Weighted cluster bounds for the Hubbard model on the honeycomb lattice at n = 7/8

Spin-½ electrons move on an infinite two-dimensional lattice with sites A and B in each cell. Each cell's bonds, with the far end's cell offset in brackets, are A–B, B–A(1,0), B–A(0,1). Each site has three bonds.

  H = −Σ_bonds t T_ij + Σ_sites U d_i,

with T_ij = Σ_σ (c†_iσ c_jσ + h.c.), n_i = n_i↑ + n_i↓ and d_i = n_i↑ n_i↓. Here t = 1 and U = 4. There are n = 7/8 electrons per site, or 7/4 per cell, and e is the ground-state energy per site. How well do clusters of 2 to 8 sites, and stars, bound e from below?

Bounds are rounded outwards (lower ones down, upper ones up), and levels are rounded down unless marked “about”. Unless stated otherwise, gaps and percentages come from the printed numbers.

Single bonds. Sharing each site's terms equally among its bonds writes H as a sum of two-site operators h.
  3 per cell: h = −T_12 + (4/3)(d_1 + d_2). Its covalent and even ionic singlets form [[0, −2], [−2, 4/3]]. With N = 0 to 4 electrons the lowest levels are 0, −1, 2/3 − (2/3)√10 ≥ −1.4416, 1/3 and 8/3.
A bond holds N = 7/4 on average, and the cheapest mixture has N = 1 and 2, with weights 1/4 and 3/4, so e ≥ 3/2 × [1/4 × (−1) + 3/4 × (−1.4416)] = −1.9968.

Stars. Give each site its own terms, with μ = 1.2, and half of each of its bonds. Its neighbours then enter through a single orbital 2, with hopping ½√(Σt²).
  Σt² = 3 × 1², so h = −√0.75 T_12 + 4 d_1 − 1.2 n_1, with lowest levels 0, −0.6 − 0.1√111 ≥ −1.6536, −2.2545, 0.2 − 0.1√271 ≥ −1.4463 and 1.6 for N = 0 to 4.
So e ≥ [2 × (−2.2545) + 1.2 × 1.75]/2 = −1.2045.

Upper bounds come from trial states. Uncorrelated sites, filled at random so as to minimize just the on-site terms, have energy 0. A Hartree–Fock state in a tripled cell (local spins up to 0.27, hardly any net spin, densities that differ by up to 0.13 on equivalent sites) gives e ≤ −0.7596. Separate strips holding 11/12 of the bonds, in matrix-product states of bond dimension 120, give e ≤ −0.8298. A gap is the distance from a lower bound to −0.8298, relative to the energy 0.8298 gained over the uncorrelated sites.

Anderson's clusters. Averaging a ground state over the lattice's symmetries keeps its energy and gives equivalent terms equal means. All sites are equivalent. So if a cluster operator h has the same total coefficient, for each type of term, as one cell of H − μ Σ n_i, then 2e − 1.75μ = ⟨h⟩, which is at least the lowest level λ of h over all sectors of particle number and Sᶻ. Each bound has its own best μ, and a cluster's means refer to a mixture of the lowest states of h with the right density. The table gives the lower bound on e when each total is shared equally, and when the shares are optimized. Sites are named by position, so B10 is site B of cell (1,0).
row | sites | shape | bonds | largest sector | equal weights | optimized | gap | seconds
(a) | A00 B00 A01 | path | 2 | 9 | −1.5482 | −1.5168 | 83% | <0.1
(b) | A00 B00 A01 A10 | star | 3 | 36 | −1.2681 | −1.1867 | 43% | <0.1
(c) | A01 B01 A10 B10 A11 | path | 4 | 100 | −1.4476 | −1.3748 | 66% | 0.1
(d) | A00 B00 A01 B01 A10 | tree | 4 | 100 | −1.3675 | −1.1805 | 42% | 0.2
(e) | B00 A01 B01 A10 B10 A11 | 6-ring | 6 | 400 | −1.2277 | −1.2277 | 48% | 0.1
(f) | A01 B01 A02 B10 A11 B11 | tree | 5 | 400 | −1.2605 | −1.1415 | 38% | 0.3
(g) | A00 B00 A01 B01 A10 B10 A11 | 6-ring, one dangling site | 7 | 1225 | −1.2584 | −1.1602 | 40% | 2
(h) | A01 B01 A02 B02 B10 A11 B11 | tree | 6 | 1225 | −1.3088 | −1.1347 | 37% | 2
(i) | A01 B01 A02 B02 B10 A11 B11 A12 | 6-ring, two dangling sites | 8 | 4900 | −1.2340 | −1.1259 | 36% | 12
(j) | A01 B01 A02 A10 B10 A11 B11 A20 | tree | 7 | 4900 | −1.2396 | −1.1016 | 33% | 7
With equal weights (c), (d), (g), (h), (i) and (j) each lose to some smaller cluster. Optimized, (b) with 4 sites beats every equal-weight row. At equal size, optimized (f) beats (e), (h) beats (g) and (j) beats (i) despite having fewer bonds.

Number the sites as listed, from 1. Row (a) has bonds 12 23. Its optimized weights, at μ = 1, round to
  h = −3(T_12 + T_23)/2 + 2.87(d_1 + d_3)/2 + 5.13 d_2 − 0.73(n_1 + n_3)/2 − 1.27 n_2.
With 0, 1, 2, … electrons the lowest levels are about 0.00, −2.99, −4.785, −4.783, −3.99, −1.00, 4.00. The proved minimum gives e ≥ [−4.7849 + 1 × 1.75]/2 ≥ −1.5175. A separate certificate, not shown, has less rounded coefficients, and its own minimum over all particle numbers gives −1.5168.

Row (d) has bonds 12 23 25 34. Its optimized weights, at μ = 1.07, round to
  h = −1.87(T_12 + T_25)/2 − 1.02 T_23 − 0.11 T_34 + 1.13(d_1 + d_5)/2 + 5.68 d_2 + 1.03 d_3 + 0.16 d_4 − 0.25(n_1 + n_5)/2 − 1.65 n_2 − 0.23 n_3 − 0.01 n_4.
The levels are about 0.00, −2.74, −4.08, −4.205, −4.234, −4.234, −4.03, −3.66, −3.11, −0.99, 3.72. The proved minimum gives e ≥ [−4.2340 + 1.07 × 1.75]/2 ≥ −1.1808. A separate certificate with less rounded coefficients gives −1.1805.

Row (f) has bonds 12 23 25 45 56. Its optimized weights, at μ = 1.03, round to
  h = −1.96(T_12 + T_23 + T_45 + T_56)/4 − 1.04 T_25 + 1.62(d_1 + d_3 + d_4 + d_6)/4 + 6.38(d_2 + d_5)/2 − 0.39(n_1 + n_3 + n_4 + n_6)/4 − 1.67(n_2 + n_5)/2.
The levels are about 0.00, −2.11, −3.45, −3.80, −4.085, −4.084, −4.086, −3.84, −3.60, −2.97, −2.26, 0.34, 3.88. The proved minimum gives e ≥ [−4.0857 + 1.03 × 1.75]/2 = −1.1416. A separate certificate with less rounded coefficients gives −1.1415.

Row (j) has bonds 12 23 26 45 56 58 67. In its certificate, at μ = 1.02, h is the sum over rows of the coefficient times the average of the operators.
operators | equal share | mean at equal shares (uncertified) | optimized coefficient, rounded
T_ij, total −3:
  T_12, T_23, T_45, T_58 | 4/7 | 1.18 | −1.27
  T_26, T_56 | 2/7 | 0.71 | −1.43
  T_67 | 1/7 | 1.50 | −0.3
d_i, total 8:
  d_1, d_3, d_4, d_8 | 1/2 | 0.06 | 0.98
  d_2, d_5 | 1/4 | 0.15 | 4.16
  d_6 | 1/8 | 0.16 | 2.55
  d_7 | 1/8 | 0.11 | 0.31
n_i, total −2.04:
  n_1, n_3, n_4, n_8 | 1/2 | 0.81 | −0.28
  n_2, n_5 | 1/4 | 0.91 | −1.14
  n_6 | 1/8 | 0.98 | −0.6
  n_7 | 1/8 | 0.94 | −0.02
The levels are about 0.00, −1.69, −2.91, −3.46, −3.82, −3.93, −3.988, −3.989, −3.988, −3.85, −3.72, −3.42, −3.05, −2.40, −1.09, 1.10, 3.92. The proved minimum gives e ≥ [−3.9889 + 1.02 × 1.75]/2 ≥ −1.1020. A separate certificate with less rounded coefficients gives −1.1016. Equal weights let ⟨T_67⟩ exceed ⟨T_26⟩ by 0.79, and the optimum brings both to about 1.00.

Reweighting (j) gains 0.1380, or 34% of its gap at equal weights. By the unrounded bounds of separate runs, reweighting only T_ij gives 33% of that gain, only d_i gives 25% and only n_i gives 10%. Reweighting all but T_ij gives 39%, all but d_i gives 34% and all but n_i gives 72%.

The gap 0.2718 of (j) splits among the terms of H by the difference of their uncertified means:
term | coefficient per site | mean in the bound | in the best trial state | part of the gap
T_ij | −1.5 | 1.0028 | 0.7973 | 0.308
d_i | 4 | 0.1006 | 0.0915 | −0.036

Result: −1.1016 ≤ e ≤ −0.8298, a gap of 33%. The lower bound comes from the separate certificate for row (j). The best mean-field energy found, −0.7596, is too high by 0.0702 to 0.3420.